Lower bounds from spin-reflection positivity for a C₁₂H₁₂ hydrocarbon with one square in the Pariser–Parr–Pople model

The molecule is C₁₂H₁₂, with the SMILES C=CC(=C)C(C=C)=C1C=CC1=C. Its 12 carbons, numbered in that order, have one π orbital each, and the 12 bonds are 1–2–3–4, 5–6–7, 8–9–10–11–12, 3–5, 5–8 and 8–11. The Hamiltonian is H = −t Σ hᵢⱼ + U Σ nᵢ↑nᵢ↓ + Σ Vᵢⱼ(nᵢ − 1)(nⱼ − 1), where hᵢⱼ = Σσ (c†ᵢσ cⱼσ + h.c.) hops along a bond. Here t = 2.4 eV and U = 11.13 eV. The geometry is idealized as flat, with bonds of 1.4 Å, regular rings, radial bonds from the rings and 120° angles in the chains; 1–2–3–5, 2–3–5–6, 8–5–6–7 and 3–5–8–11 are trans. The last sum has each pair of atoms once. At r Å apart, Vᵢⱼ is the Mataga–Nishimoto form U/(1 + Ur/14.4) rounded to 0.01 eV, which at the shortest distances gives 5.35 eV at 1.40 Å, 4.40 eV at 1.98 Å and 3.87 eV at 2.425 Å.

E(M) is the lowest energy of this finite lattice model with 12 π electrons and Sᶻ = M, that is, with total spin at least M. We certify these energies and the spin gap.

Bounds are rounded outwards (lower ones down, upper ones up), unless marked ≈. Differences and percentages come from the printed numbers, and errors marked < are rounded up.

Atoms 1, 3, 6, 8, 10 and 12 form one sublattice, against six in the other, and we start from half the difference, M = 0. Exchange particles and holes for the down spins, with a sign on one sublattice. A state becomes a 924×924 matrix W, indexed by the occupations a of six up electrons and b of six down holes. H acts as L(W) = TW + WT + D∘W, where T is the spinless hopping, ∘ multiplies entries, and D(a, b) = ½Σᵢⱼ Vᵢⱼ(aᵢ − bᵢ)(aⱼ − bⱼ) with Vᵢᵢ = 11.13 eV. Moving one electron from atom 1 to 2 costs D = 11.13 − 5.35 = 5.78 eV. The matrix V has no eigenvalue below 4.48 eV, so the cross term −a·Vb is minus a Gram matrix.

Replacing a Hermitian W by |W| can't raise that term and changes no other, so some lowest state has W₀ ⪰ 0 (Lieb). If W ≻ 0 and L(W) ⪰ eW, then E(0) tr(W₀W) = tr(W₀L(W)) ≥ e tr(W₀W). This matrix form of Barta's bound needs only 924×924 factorizations for 853,776 amplitudes. The Hückel levels are ±5.7092, ±4.5183, ±3.1424, ±1.7456, ±1.5623 and ±0.8645 eV. W = 1 has L(W) = 2T, so the lowest six give e ≈ 2×(−17.5423) = −35.0846 eV. The best determinant found gives −18.41698 eV and a converged Lanczos vector −21.08271 eV. Errors below are measured from the latter, as shares of the correlation energy between the two, 2.66573 eV.

The matrix exp(−βT) is a projected spin-density-wave state, and multiplying its entries by exp(−gD), a Jastrow factor, keeps it positive (β and g are in 1/eV). With tr W² = 1 and δ = 10⁻⁷ added to the diagonal, the largest e and the Rayleigh quotient bracket E(0) (a dash is below −100):

β | g = 0 | g = 0.02 | g = 0.05 | g = 0.07 | g = 0.1
0.15 | [−25.4, −15.3] | [−26.1, −14.4] | [−27.1, −13.0] | [−27.7, −12.0] | [−28.6, −10.5]
0.3 | [−79, −18.8] | [−29.9, −18.8] | [−23.4, −18.2] | [−24.1, −17.6] | [−25.2, −16.3]
0.4 | [–, −19.0] | [−62, −19.5] | [−22.5, −19.5] | [−22.8, −19.2] | [−24.0, −18.2]
0.7 | [–, −18.1] | [–, −19.3] | [−43, −20.38] | [−27.8, −20.61] | [−23.7, −20.33]
1.5 | [–, −16.9] | [–, −18.3] | [−73, −19.8] | [−52, −20.45] | [−39, −20.63]
3 | [–, −16.6] | [–, −18.1] | [–, −19.6] | [−89, −20.28] | [−80, −20.52]

The best lower bound here, at β = 0.4 and g = 0.05, errs by 53%, and the best upper bound, at β = 1.5 and g = 0.1, by 17%. The latter state's own lower bound is worse than that of W = 1. Lanczos vectors grown from W = 1 needn't be positive, so δ is tuned for their lower bounds.

steps | least eigenvalue of W | δ | E(0) ≥ | error | E(0) ≤ | error
4 | −0.03 | 0.1 | −27.72 | 249% | −17.042 | 152%
8 | −0.01 | 0.1 | −24.11 | 114% | −20.299 | 29%
12 | −0.01 | 0.3 | −28.66 | 284% | −21.028 | 2.1%
16 | −0.003 | 0.03 | −28.44 | 276% | −21.0797 | 0.11%
24 | −2×10⁻⁵ | 3×10⁻⁴ | −21.97 | 33% | −21.08270 | 0.00038%
32 | −4×10⁻⁶ | 3×10⁻⁵ | −21.36 | 10% | −21.08271 | <0.0004%

After 93 Lanczos steps, W's eigenvalues begin 0.780, 0.325, 0.245, 0.227 and 0.182, and eight of the 924 are below 10⁻⁷. With δ = 10⁻⁹ it proves −21.08273 ≤ E(0) ≤ −21.08271 eV, in 13 s. Other sectors go the same way.

M | size of W | free electrons | E(M) ≥ | E(M) ≤ | E(M) − E(M − 1)
0 | 924 | −35.0846 | −21.0828 | −21.0827 | –
1 | 792 | −33.3556 | −20.0556 | −20.0555 | [1.0271, 1.0273]
2 | 495 | −30.2310 | −18.1953 | −18.1952 | [1.8602, 1.8604]
3 | 220 | −26.7398 | −16.1676 | −16.1675 | [2.0276, 2.0278]
4 | 66 | −20.4550 | −12.4633 | −12.4632 | [3.7042, 3.7044]
5 | 12 | −11.4184 | −6.8839 | −6.8838 | [5.5793, 5.5795]
6 | 1 | 0.0000 | 0.0000 | 0.0000 | [6.8838, 6.8839]

So the ground state is a singlet, and the lowest state of higher spin is 1.0271 to 1.0273 eV above it, against 1.7290 eV for free electrons.